Driven two-photon Jaynes–Cummings model: bounds on ⟨a†a⟩

A doublet (σz = ±1, σ₊ = σ₋† = |↑⟩⟨↓|) couples to an untruncated oscillator a. In units of a's quantum,
H = a†a + 2.5σz + 0.6(a²σ₊ + a†²σ₋) + 0.5(σ₊ + σ₋).
Enclose ⟨a†a⟩ in the lowest of the states that H connects to |0,↓⟩ (no quanta).

Bounds are rounded outwards (lower ones down, upper ones up), and pivots are rounded down. Widths come from the printed numbers.

a²σ₊ annihilates |0,↓⟩, and σ₊ and a†²σ₋ alternately generate |0,↓⟩, |0,↑⟩, |2,↓⟩, |2,↑⟩, |4,↓⟩, …. In this chain d(n) = ⟨n|H|n⟩ and β(n) = ⟨n−1|H|n⟩², counting sites from 0.
|2j,↓⟩: d(2j) = 2j − 2.5, β(2j) = 0.36(2j)(2j−1).
|2j,↑⟩: d(2j+1) = 2j + 2.5, β(2j+1) = 0.25.
Thus d = −2.5, 2.5, −0.5, 4.5, 1.5, 6.5, 3.5, 8.5, … and β = 0, 0.25, 0.72, 0.25, 4.32, 0.25, 10.8, 0.25, ….

The lowest state is a trial state for H + εa†a, whose lowest level therefore obeys E(ε) ≤ E(0) + ε⟨a†a⟩. So E(0) is needed from above, and E(±ε) from below. The state ψ = (200, −21, 9, −1) has Σψ² = 40523 and Σdψ² = −100000 + 1102.5 − 40.5 + 4.5 = −98933.5, and the links subtract 2(4200√0.25 + 189√0.72 + 9√0.25) ≥ 4529.7, so ⟨H⟩ ≤ (−98933.5 − 4529.7)/40523 ≤ −2.5531. Its own value of a†a, (162 + 2)/40523 ≈ 0.00405, is no bound.

For ε = 0.05, d(2j) = 2.1j − 2.5 and d(2j+1) = 2.1j + 2.5. For any weight q > 0, a link can lower the energy by at most qψ(n)² + (β/q)ψ(n−1)², by a completed square. So H ≥ diag R, with R(n) = d(n) − q(n) − β(n+1)/q(n+1) and q(0) = 0. The weights q(2j) = 0.8(2j) and q(2j+1) = 0.8 give
R(2j) = 2.1j − 2.5 − 0.8(2j) − 0.3125 = 0.5j − 2.8125,
R(2j+1) = 2.1j + 2.5 − 0.8 − 0.45(2j+1) = 1.2j + 1.25.
Beyond site 3, R(n) ≥ R(4) = −1.8125 ≥ x = −2.5532, so there the pivots of H − x, eliminated inwards by p(n) = d(n) − x − β(n+1)/p(n+1), are at least q(n). From q(4) = 3.2, rounding down:
p(3): 7.1532 − 4.32/3.2 → 5.8032
p(2): 2.1532 − 0.25/5.8032 → 2.1101
p(1): 5.0532 − 0.72/2.1101 → 4.7119
p(0): 0.0532 − 0.25/4.7119 → 0.0001
All are positive, so E(0.05) ≥ −2.5532.

For ε = −0.05, d(2j) = 1.9j − 2.5 and d(2j+1) = 1.9j + 2.5. The same q gives R(2j) = 0.3j − 2.8125 and R(2j+1) = j + 1.25. Beyond site 3, R(n) ≥ R(4) = −2.2125 ≥ x = −2.5536, and from q(4) = 3.2:
p(3): 6.9536 − 4.32/3.2 → 5.6036
p(2): 1.9536 − 0.25/5.6036 → 1.9089
p(1): 5.0536 − 0.72/1.9089 → 4.6764
p(0): 0.0536 − 0.25/4.6764 → 0.0001
So E(−0.05) ≥ −2.5536.

Hence ⟨a†a⟩ ≥ (−2.5532 + 2.5531)/0.05 = −0.002 (which is trivial) and ⟨a†a⟩ ≤ (−2.5531 + 2.5536)/0.05 = 0.01. With more digits in the energies, and ⟨a†a⟩ ≈ 0.00403 as the scale:
last site kept | ε | lower | upper | width/⟨a†a⟩
1 | ±0.1 | −0.05 | 0.63 | 169
1 | ±0.01 | −0.48 | 0.48 | 238
1 | ±0.001 | −4.79 | 4.79 | 2377
3 | ±0.1 | 0.0034 | 0.0047 | 0.32
3 | ±0.01 | 0.0023 | 0.0058 | 0.87
3 | ±0.001 | −0.013 | 0.021 | 8.4
7 | ±0.1 | 0.00363 | 0.00452 | 0.22
7 | ±0.01 | 0.003982 | 0.004070 | 0.022
7 | ±0.001 | 0.0040213 | 0.0040303 | 0.0022

The curvature −E″(0) ≈ 0.0087 adds about 0.0087|ε| to the width at small ε, while errors in the energies are divided by |ε|. From the row with last site 7 and ε = ±0.001, 0.0040213 ≤ ⟨a†a⟩ ≤ 0.0040303.